Is the CCSD density matrix that of any state? ClBN⁻ with B–Cl at 2.1 Å, (8e, 8o)

The model geometry is linear, with these bond lengths in Å: B–N 1.26; B–Cl 1.78. From there B–Cl is set to 2.1 Å, the pieces moving rigidly. H is the Coulomb Hamiltonian of 8 electrons in the 8 natural orbitals of a ¹A₁ CASSCF/cc-pVDZ solution, with 11 inner orbitals (7 a₁, 2 b₁, 2 b₂) kept full. This finite model is defined by its integrals in double precision, and its lower bounds say nothing about the continuum.

Orbitals (C2v labels; main atomic weights):
1 (a₁): σ(B–N); N 2p 66%, B 2s 18%
2 (a₁): σ(B–Cl); Cl 3p 70%, B 2s 15%
3 (b₁), 4 (b₂): π(B–N); N 2p 59%, B 2p 41%
5 (b₁), 6 (b₂): π*(B–N); B 2p 57%, N 2p 41%
7 (a₁): σ*(B–N, B–Cl); B 2s 56%, Cl 3p 18%
8 (a₁): σ*(B–N, B–Cl); B 2p 45%, N 2s 15%, non-valence 19%

The determinant Φ with occupations |22220000⟩ lies at −538.6238 hartree. E is H's lowest singlet eigenvalue, in millihartree (mEh) from there, and −E will be called the correlation energy. Which positivity conditions do the CCSD moments break, and does that take the CCSD energy below E?

Energy bounds are rounded outwards (lower ones down, upper ones up), and the Hartree–Fock, MP2, CCSD and CCSD(T) energies towards E. The bounds' gaps, and the percentages that follow, come from the printed numbers.

⟨H⟩ is linear in the one- and two-electron density matrices (the moments), so its minimum under conditions that every state obeys is a lower bound, here certified in interval arithmetic. The minimizing moments are called the optimum. With annihilators a, occupations n = a†a and their total N, ⟨B†B⟩ ≥ 0 for any linear combination B of monomials aa (D), a†a† (Q) or a†a (G). For aaa (T1) or a†aa (T2), the three-electron terms cancel in ⟨B†B + BB†⟩ ≥ 0. The moments are spin-invariant, and obey the sum rules ⟨X(N − 8)⟩ = ⟨XS_z⟩ = 0 for X = 1 or a†a.

Full CI (492 ¹A₁ functions) gives a state Ψ with the leading weights |22220000⟩ 0.911, |22111100⟩ 0.017, |22022000⟩ 0.014, |22200200⟩ 0.014, |20220020⟩ 0.0078, |12121010⟩ 0.0068. Ψ proves E ≤ −134.277 and is numerically exact, so a lower bound's gap to that is its own slack. MP2, CCSD (iterated from the CISD amplitudes) and CCSD(T) are floating-point values for the same H, on the restricted Hartree–Fock solution that Φ relaxes to. Its HOMO–LUMO gap is 0.55 hartree. In mEh from Φ, it lies at −0.383, MP2 at −124.658, CCSD at −132.420 and CCSD(T) at −132.806.

The CCSD moments are symmetrized matrix elements between its left (Λ) and right states. They obey the sum rules and give its energy, but since the two states differ, squares need not be positive. Like the optima, they are uncertified. In this selection, n with no arrow counts both spins, and S is an orbital's spin.
rounded mean of | Ψ | CCSD | DQG+T1+T2 | DQG
n₁ | 1.970 | 1.972 | 1.969 | 1.965
n₂ | 1.968 | 1.969 | 1.968 | 1.964
n₃, n₄ | 1.938 | 1.941 | 1.936 | 1.927
n₅, n₆ | 0.062 | 0.059 | 0.064 | 0.070
n₇ | 0.048 | 0.045 | 0.048 | 0.059
n₈ | 0.015 | 0.015 | 0.016 | 0.018
a†₅↑a†₅↓a₃↓a₃↑ | −0.121 | −0.120 | −0.123 | −0.126
a†₇↑a†₇↓a₂↓a₂↑ | −0.090 | −0.089 | −0.090 | −0.086
a†₇↑a†₇↓a₁↓a₁↑ | −0.045 | −0.044 | −0.045 | −0.039
S₃·S₅ | −0.016 | −0.015 | −0.015 | −0.016
S₁·S₇ | −0.007 | −0.007 | −0.007 | −0.007

An eigenvalue is the least value of a condition's mean square over B with coefficients of norm 1. For the CCSD moments:
condition | eigenvalue | its operator B
D | −0.00031 | 0.70 a₆↓a₅↑ − 0.70 a₆↑a₅↓ + …
Q | −0.00031 | 0.70 a†₃↑a†₄↓ − 0.70 a†₃↓a†₄↑ + …
G | −0.00026 | 0.70 a†₃↑a₆↓ − 0.70 a†₄↑a₅↓ + …
T1 | above −10⁻⁵ | –
T2 | −0.00012 | 0.51 n₅↑a₃↑ − 0.31 a†₆↑a₅↑a₄↑ − 0.28 a†₆↓a₅↓a₄↑ + 0.27 n₅↓a₃↑ + 0.25 a†₅↓a₅↑a₃↓ + …

CCSD violates D, for example on orbitals 3, 4 [π(B–N)] and 5, 6 [π*(B–N)]. Take B₁ = a₄↓a₃↑, B₂ = a₄↑a₃↓ and B₃ = a₆↓a₅↑.
rounded mean of | Ψ | CCSD
B₁†B₁ = n₃↑n₄↓ | 0.94593 | 0.94738
B₂†B₂ = n₃↓n₄↑ | 0.94593 | 0.94738
B₃†B₃ = n₅↑n₆↓ | 0.00838 | 0.00676
B₁†B₂ = a†₃↑a†₄↓a₄↑a₃↓ | −0.00450 | −0.00473
B₁†B₃ = a†₃↑a†₄↓a₆↓a₅↑ | 0.07781 | 0.07545
B₂†B₃ = a†₃↓a†₄↑a₆↓a₅↑ | −0.02978 | −0.03057
For B = 2B₁ − B₂ − 25B₃, the last column gives ⟨B†B⟩ = 4×0.94738 + 0.94738 + 625×0.00676 + 4×0.00473 − 100×0.07545 − 50×0.03057 = −0.09268, against 0.71515 in Ψ.

CCSD violates Q, for example on orbitals 3, 4 [π(B–N)] and 5, 6 [π*(B–N)]. Take B₁ = a†₅↑a†₆↓, B₂ = a†₅↓a†₆↑ and B₃ = a†₃↑a†₄↓.
rounded mean of | Ψ | CCSD
B₁†B₁ = (1−n₅↑)(1−n₆↓) = 1 − n₅↑ − n₆↓ + n₅↑n₆↓ | 0.94650 | 0.94789
B₂†B₂ = (1−n₅↓)(1−n₆↑) = 1 − n₅↓ − n₆↑ + n₅↓n₆↑ | 0.94650 | 0.94789
B₃†B₃ = (1−n₃↑)(1−n₄↓) = 1 − n₃↑ − n₄↓ + n₃↑n₄↓ | 0.00840 | 0.00676
B₁†B₂ = a₆↓a₅↑a†₅↓a†₆↑ = a†₅↓a†₆↑a₆↓a₅↑ | −0.00450 | −0.00473
B₁†B₃ = a₆↓a₅↑a†₃↑a†₄↓ = a†₃↑a†₄↓a₆↓a₅↑ | 0.07781 | 0.07545
B₂†B₃ = a₆↑a₅↓a†₃↑a†₄↓ = a†₃↑a†₄↓a₆↑a₅↓ | −0.02978 | −0.03057
For B = 2B₁ − B₂ − 25B₃, the last column gives ⟨B†B⟩ = 4×0.94789 + 0.94789 + 625×0.00676 + 4×0.00473 − 100×0.07545 − 50×0.03057 = −0.09013, against 0.73050 in Ψ.

CCSD violates G, for example on orbitals 3, 4 [π(B–N)] and 5, 6 [π*(B–N)]. Take B₁ = a†₆↑a₃↓, B₂ = a†₅↑a₄↓ and B₃ = a†₃↑a₆↓.
rounded mean of | Ψ | CCSD
B₁†B₁ = n₃↓(1−n₆↑) = n₃↓ − n₃↓n₆↑ | 0.94552 | 0.94686
B₂†B₂ = n₄↓(1−n₅↑) = n₄↓ − n₄↓n₅↑ | 0.94552 | 0.94686
B₃†B₃ = (1−n₃↑)n₆↓ = n₆↓ − n₃↑n₆↓ | 0.00770 | 0.00599
B₁†B₂ = a†₃↓a₆↑a†₅↑a₄↓ = −a†₃↓a†₅↑a₆↑a₄↓ | −0.00208 | −0.00213
B₁†B₃ = a†₃↓a₆↑a†₃↑a₆↓ = −a†₃↑a†₃↓a₆↓a₆↑ | 0.01374 | 0.01374
B₂†B₃ = a†₄↓a₅↑a†₃↑a₆↓ = −a†₃↑a†₄↓a₆↓a₅↑ | −0.07781 | −0.07545
For B = B₁ − 4B₂ − 47B₃, the last column gives ⟨B†B⟩ = 0.94686 + 16×0.94686 + 2209×0.00599 + 8×0.00213 − 94×0.01374 − 376×0.07545 = −0.31519, against 2.55166 in Ψ.

The lower bounds L are:
conditions | L | gap over −E | seconds
DQ | −833.728 | 521% | 0.2
DQG | −144.332 | 7.5% | 0.4
DQG+T1 | −139.391 | 3.8% | 0.6
DQG+T1+T2 | −135.189 | 0.68% | 3.1
Each comes with an identity ⟨H⟩ − L = a sum of squares, which holds for any moments that obey the sum rules. Split by condition, the certificates found give, in mEh:
certificate | moments | D | Q | G | T1 | T2 | rounding | ⟨H⟩ − L
DQ | Ψ | 339.679 | 359.771 | – | – | – | 0.001 | 699.451
DQ | CCSD | 339.056 | 362.252 | – | – | – | 0.000 | 701.308
DQG | Ψ | 1.091 | 1.055 | 7.908 | – | – | 0.001 | 10.055
DQG | CCSD | 1.072 | 1.037 | 9.802 | – | – | 0.001 | 11.912
DQG+T1 | Ψ | 0.374 | 0.059 | 2.801 | 1.880 | – | 0.000 | 5.114
DQG+T1 | CCSD | 0.025 | 0.054 | 5.156 | 1.736 | – | 0.000 | 6.971
DQG+T1+T2 | Ψ | 0.003 | 0.005 | 0.417 | 0.000 | 0.487 | 0.000 | 0.912
DQG+T1+T2 | CCSD | 0.006 | 0.006 | 1.826 | 0.000 | 0.930 | 0.001 | 2.769

CCSD is at least 1.857 mEh above E (about 1.4% of −E), although no state has its moments. CCSD(T) is at least 1.471 mEh above E (about 1.1% of −E). MP2 is at least 9.619 mEh above E (about 7.2% of −E).